Entropy of the lattice gas with at most two particles to a bond on the diamond lattice

The infinite diamond lattice has sites A and B in each cell (x,y,z). The bonds are A–B, A–B(−1,0,0), A–B(0,−1,0), A–B(0,0,−1) and their translates, where a bare letter means cell 0. Each site holds n = 0 to 2 particles, and cᵢⱼ is 1 if nᵢ + nⱼ > 2 and otherwise 0. The Boltzmann weight has a factor (1 − cᵢⱼ) for each bond. Z sums these weights on a box of N sites with free boundaries. Bound p = lim (ln Z)/N, the entropy per site.

Bounds are rounded outwards (lower ones down, upper ones up), and the gaps between them come from the printed numbers.

Give the states 0, 1, 2 independent probabilities (1/2, 1/2, 0) on every site, which breaks no exclusion. No state has an entropy above p, so p ≥ 0.6931.

Order the sites by z, then y, then x, then letter, and write the weight as a product of one factor W per site, which depends on that site and on a few earlier ones, its shield. Summing over the last site turns its W into a number R(shield), and so on backwards, so each site multiplies Z by between min R and max R. Moving a positive factor from some sites in one W to their translates in another leaves p unchanged, and can make R more even. Each site is numbered 0, and its shield 1, 2, … is the first k of its list, but always includes those before the semicolon, with which it interacts.
A: B(−1,0,0), B(0,−1,0), B(0,0,−1); B(1,−1,0), B(0,1,−1), B(1,0,−1), B(1,1,−1), B(2,−1,0)
B: A; B(1,−1,0), B(0,1,−1), B(1,0,−1), B(−1,0,0), B(1,1,−1), B(2,−1,0), B(0,2,−1)
States that break an exclusion within the shield cannot occur, and are left out.

With nothing moved, only the sites that interact with site 0 matter.
A: W = (1 − c₀₁)(1 − c₀₂)(1 − c₀₃), so R(000) = 3, R(001) = R(010) = R(011) = R(100) = R(101) = R(110) = R(111) = 2, and otherwise R = 1.
B: W = (1 − c₀₁), so R(0) = 3, R(1) = 2, R(2) = 1.
Hence 1 × 1 ≤ e^(2p) ≤ 3 × 3, and 0.000 ≤ p ≤ 1.099.

At k = 1, move factors from 1 of A to 0 of B; 2 of A to 0 of B; 3 of A to 0 of B and 1 of B to 0 of A.
A: W = (1 − c₀₁)(1 − c₀₂)(1 − c₀₃) · (15/14)^(n₁² + n₂² + n₃²) · (9/11)^(n₀²). The 27 sums run from R(002) = 1.318 to R(222) = 2.289.
B: W = (1 − c₀₁) · (14/15)^(3n₀²) · (11/9)^(n₁²), so R(0) = 1 + 0.813 + 0.437 = 2.250, R(1) = 1.222 + 0.994 = 2.216, R(2) = 2.232.
Hence, rounding outwards, 1.317 × 2.215 ≤ e^(2p) ≤ 2.289 × 2.250, and 0.535 ≤ p ≤ 0.820.

Next, arbitrary moved factors are optimized for each side separately, the lower one by a local search. The upper bound is then the Markov entropy decomposition, which replaces the entropy per site by that of a site given its shield. Gaps are relative to Δ ≈ 0.729, the midpoint of the best bounds.
k | shield states | p ≥ | p ≤ | gap/Δ | time
1 | 30 | 0.710 | 0.810 | 14% | 0.1 s
2 | 36 | 0.710 | 0.764 | 7.4% | 0.2 s
3 | 54 | 0.711 | 0.763 | 7.1% | 0.2 s
4 | 162 | 0.7247 | 0.7347 | 1.4% | 0.3 s
5 | 405 | 0.7247 | 0.7345 | 1.3% | 0.5 s
6 | 1,215 | 0.7247 | 0.7337 | 1.2% | 1 s
7 | 3,645 | 0.7247 | 0.7337 | 1.2% | 6 s
8 | 10,935 | 0.7247 | 0.7336 | 1.2% | 35 s

Adding B(1,−1,0) for A and B(1,0,−1) for B at k = 4 divides the gap by 5.2, while adding B(1,1,−1) for A and B(2,−1,0) for B at k = 7 doesn't change it to the digits shown. The Bethe approximation, 0.7281, is not excluded by the bounds. At k = 5, the upper bound is 1.099 with nothing moved, 0.8096 with one-site factors, 0.7499 with pairs and 0.7345 with triples, as with all factors.

The local distribution that attains the k = 8 upper bound has, uncertified, ⟨nᵢ⟩ = 0.498, against 0.500 in the product state. With an added weight w^(nᵢ) for each site, the bounds on p are these.
w | product state ≥ | k = 5 ≥ | k = 5 ≤
4/5 | 0.587 | 0.6219 | 0.6284
7/8 | 0.628 | 0.6616 | 0.6697
10/11 | 0.646 | 0.6788 | 0.6878
1 | 0.693 | 0.7247 | 0.7345
11/10 | 0.741 | 0.768 | 0.784
8/7 | 0.761 | 0.787 | 0.804
5/4 | 0.810 | 0.836 | 0.852